A rotating quantum dot: 7 electrons (6 up, 1 down) with angular momentum 18 at coupling 2

In the 2D continuum and in oscillator units, 7 electrons (6 up, 1 down) have H = Σ (pᵢ² + rᵢ²)/2 + Σ 2/rᵢⱼ, with 21 pairs. Bound the lowest energy E with total angular momentum 18.

Final and intermediate bounds are rounded outwards (lower ones down, upper ones up), with their coefficients rounded in the safe direction. Gaps come from the printed bounds.

1. No repulsion. Angular momentum 18 takes at least 18 quanta, so E ≥ 18 + 7 = 25.

2. A tangent. 1/r is convex in r², so 1/r ≥ 3/(2d) − r²/(2d³) for any d > 0, which leaves a solvable oscillator. The sum of rᵢⱼ² is the particle number times the sum of squared distances from the centre of mass, so only the relative modes soften, to a frequency Ω. Here Ω² = 1 − 14/d³ and the constant is 63/d. The 18 quanta cost 1 each in the centre of mass and Ω < 1 otherwise, so with zero-point motion the oscillators give at least 1 + 24Ω. At and near the optimized d:
d = 2.9: Ω = √(1 − 14/2.9³) ≥ 0.6526 and E ≥ 1 + 24·0.6526 + 63/2.9 ≥ 38.386
d = 3.23: Ω = √(1 − 14/3.23³) ≥ 0.7645 and E ≥ 1 + 24·0.7645 + 63/3.23 ≥ 38.852
d = 4: Ω = √(1 − 14/4³) ≥ 0.8838 and E ≥ 1 + 24·0.8838 + 63/4 ≥ 37.961

3. A determinant. Fill the unit oscillator's orbitals, labelled by right and left circular quanta: (0,0) (1,0) (2,0) (3,0) (4,0) (5,0) for spin up; (3,0) for spin down. The pair distribution follows from the form factors ⟨a|e^(ik·r)|b⟩, quoted without e^(−x/2), where x = k²/2. Each mode contributes the Laguerre polynomial Lₙ(y) on the diagonal, and the squared modulus (m!/n!)y^(n−m)[Lₘ^(n−m)(y)]² between m < n quanta, with y = x/2.
The diagonal form factors sum to 7 − 9x + 23x²/8 − x³/3 + x⁴/64 − x⁵/3840, whose square is 49 − 126x + 485x²/4 − 677x³/12 + 927x⁴/64 − 2.2015625x⁵ + 2369x⁶/11520 − 61x⁷/5120 + 77x⁸/184320 − x⁹/122880 + x¹⁰/14745600.
Exchange removes the sum of all squared moduli, 6 + 15x²/4 − 5x³/2 + 35x⁴/32 − 17x⁵/64 + 151x⁶/3840 − 9x⁷/2560 + 23x⁸/122880 − x⁹/184320 + x¹⁰/14745600 (spin up) and 1 − 3x + 3x² − 7x³/6 + 13x⁴/64 − x⁵/64 + x⁶/2304 (spin down).
Halving the rest, Σ⟨e^(ik·rᵢⱼ)⟩ = (21 − 123x/2 + 229x²/4 − 211x³/8 + 211x⁴/32 − 0.96015625x⁵ + 637x⁶/7680 − 43x⁷/10240 + 17x⁸/147456 − x⁹/737280)e^(−x). By Fourier transformation, xʲe^(−x) adds to ⟨rˢ⟩ the Gaussian's value times (−s/2)(1 − s/2)…(j − 1 − s/2).
In Σ⟨1/rᵢⱼ⟩ the powers of x count as 1, 1/2, 3/4, 15/8, … times √(π/2), which gives (21 − 123/4 + 687/16 − 3165/64 + 22155/512 − 232281/8192 + 441441/32768 − 1162161/262144 + 3828825/4194304 − 765765/8388608)·√(π/2) ≤ 10.668.
Its centre of mass isn't in the ground state, so the determinant is kept whole, with the oscillator energy 25, half of it kinetic.

4. The upper bound. Stretching that state by t gives ⟨H⟩ ≤ 25/(2t²) + 25t²/2 + 21.336/t. At t = 1.19, E ≤ 44.458.

Result: 38.852 ≤ E ≤ 44.458. The gap is 28.8% of the trial energy's rise above step 1, 19.458.

The single tangent and the same determinant at other couplings, with gaps relative to the upper bound's rise above 25:
Coupling 0.4: 27.9251 ≤ 1 + 24·√(1 − 2.8/2.9³) + 12.6/2.9 ≤ E ≤ (25/2)(1.04² + 1/1.04²) + 4.2672/1.04 ≤ 29.1801, a gap of 30.0%
Coupling 1.2: 33.530 ≤ 1 + 24·√(1 − 8.4/3.1³) + 37.8/3.1 ≤ E ≤ (25/2)(1.12² + 1/1.12²) + 12.8016/1.12 ≤ 37.075, a gap of 29.4%
Coupling 3: 45.172 ≤ 1 + 24·√(1 − 21/3.4³) + 94.5/3.4 ≤ E ≤ (25/2)(1.27² + 1/1.27²) + 32.004/1.27 ≤ 53.112, a gap of 28.2%
Coupling 5: 56.90 ≤ 1 + 24·√(1 − 35/3.7³) + 157.5/3.7 ≤ E ≤ (25/2)(1.4² + 1/1.4²) + 53.34/1.4 ≤ 68.98, a gap of 27.5%
Coupling 10: 82.72 ≤ 1 + 24·√(1 − 70/4.4³) + 315/4.4 ≤ E ≤ (25/2)(1.7² + 1/1.7²) + 106.68/1.7 ≤ 103.21, a gap of 26.2%

Second case. 7 electrons (5 up, 2 down) have H = Σ (pᵢ² + rᵢ²)/2 + Σ 2/rᵢⱼ, with 21 pairs.

1. No repulsion. As in the last case.

2. A tangent. As in the last case.

3. A determinant. Fill the unit oscillator's orbitals, labelled by right and left circular quanta: (0,0) (1,0) (2,0) (3,0) (4,0) for spin up; (3,0) (5,0) for spin down. The squared form factors between different orbitals are x/2 for (0,0)(1,0); x²/8 for (0,0)(2,0); x³/48 for (0,0)(3,0); x⁴/384 for (0,0)(4,0); x − x²/2 + x³/16 for (1,0)(2,0); 3x²/8 − x³/8 + x⁴/96 for (1,0)(3,0); x³/12 − x⁴/48 + x⁵/768 for (1,0)(4,0); 3x/2 − 3x²/2 + x³/2 − x⁴/16 + x⁵/384 for (2,0)(3,0); 3x²/4 − x³/2 + 11x⁴/96 − x⁵/96 + x⁶/3072 for (2,0)(4,0); 2x − 3x² + 13x³/8 − 19x⁴/48 + 3x⁵/64 − x⁶/384 + x⁷/18432 for (3,0)(4,0); 5x²/4 − 5x³/4 + 15x⁴/32 − x⁵/12 + 23x⁶/3072 − x⁷/3072 + x⁸/184320 for (3,0)(5,0).
The diagonal form factors sum to 7 − 9x + 23x²/8 − x³/3 + x⁴/64 − x⁵/3840, whose square is 49 − 126x + 485x²/4 − 677x³/12 + 927x⁴/64 − 2.2015625x⁵ + 2369x⁶/11520 − 61x⁷/5120 + 77x⁸/184320 − x⁹/122880 + x¹⁰/14745600.
Exchange removes the sum of all squared moduli, 5 + 5x²/2 − 5x³/4 + 5x⁴/12 − 9x⁵/128 + 31x⁶/4608 − x⁷/3072 + x⁸/147456 (spin up) and 2 − 8x + 57x²/4 − 31x³/3 + 181x⁴/48 − 0.76875x⁵ + 427x⁶/4608 − 31x⁷/4608 + 71x⁸/245760 − x⁹/147456 + x¹⁰/14745600 (spin down).
Halving the rest, Σ⟨e^(ik·rᵢⱼ)⟩ = (21 − 59x + 209x²/4 − 269x³/12 + 659x⁴/128 − 0.68125x⁵ + 17x⁶/320 − 7x⁷/2880 + x⁸/16384 − x⁹/1474560)e^(−x).
In Σ⟨1/rᵢⱼ⟩ the powers of x count as 1, 1/2, 3/4, 15/8, … times √(π/2), which gives (21 − 59/2 + 627/16 − 1345/32 + 69195/2048 − 20601/1024 + 35343/4096 − 21021/8192 + 2027025/4194304 − 765765/16777216)·√(π/2) ≤ 11.061.
Its centre of mass isn't in the ground state, so the determinant is kept whole, with the oscillator energy 25, half of it kinetic.

4. The upper bound. Stretching that state by t gives ⟨H⟩ ≤ 25/(2t²) + 25t²/2 + 22.122/t. At t = 1.2, E ≤ 45.116.

Result: 38.852 ≤ E ≤ 45.116. The gap is 31.1% of the trial energy's rise above step 1, 20.116.

The single tangent and the same determinant at other couplings, with gaps relative to the upper bound's rise above 25:
Coupling 0.4: 27.9251 ≤ 1 + 24·√(1 − 2.8/2.9³) + 12.6/2.9 ≤ E ≤ (25/2)(1.04² + 1/1.04²) + 4.4244/1.04 ≤ 29.3312, a gap of 32.5%
Coupling 1.2: 33.530 ≤ 1 + 24·√(1 − 8.4/3.1³) + 37.8/3.1 ≤ E ≤ (25/2)(1.12² + 1/1.12²) + 13.2732/1.12 ≤ 37.496, a gap of 31.7%
Coupling 3: 45.172 ≤ 1 + 24·√(1 − 21/3.4³) + 94.5/3.4 ≤ E ≤ (25/2)(1.28² + 1/1.28²) + 33.183/1.28 ≤ 54.034, a gap of 30.5%
Coupling 5: 56.90 ≤ 1 + 24·√(1 − 35/3.7³) + 157.5/3.7 ≤ E ≤ (25/2)(1.43² + 1/1.43²) + 55.305/1.43 ≤ 70.35, a gap of 29.7%
Coupling 10: 82.72 ≤ 1 + 24·√(1 − 70/4.4³) + 315/4.4 ≤ E ≤ (25/2)(1.7² + 1/1.7²) + 110.61/1.7 ≤ 105.52, a gap of 28.3%

Those upper bounds use this case's own determinant. H doesn't involve spin, so every level of the more polarized first case also occurs here, and its upper bounds carry over. At coupling 2 that improves 45.116 to E ≤ 44.458.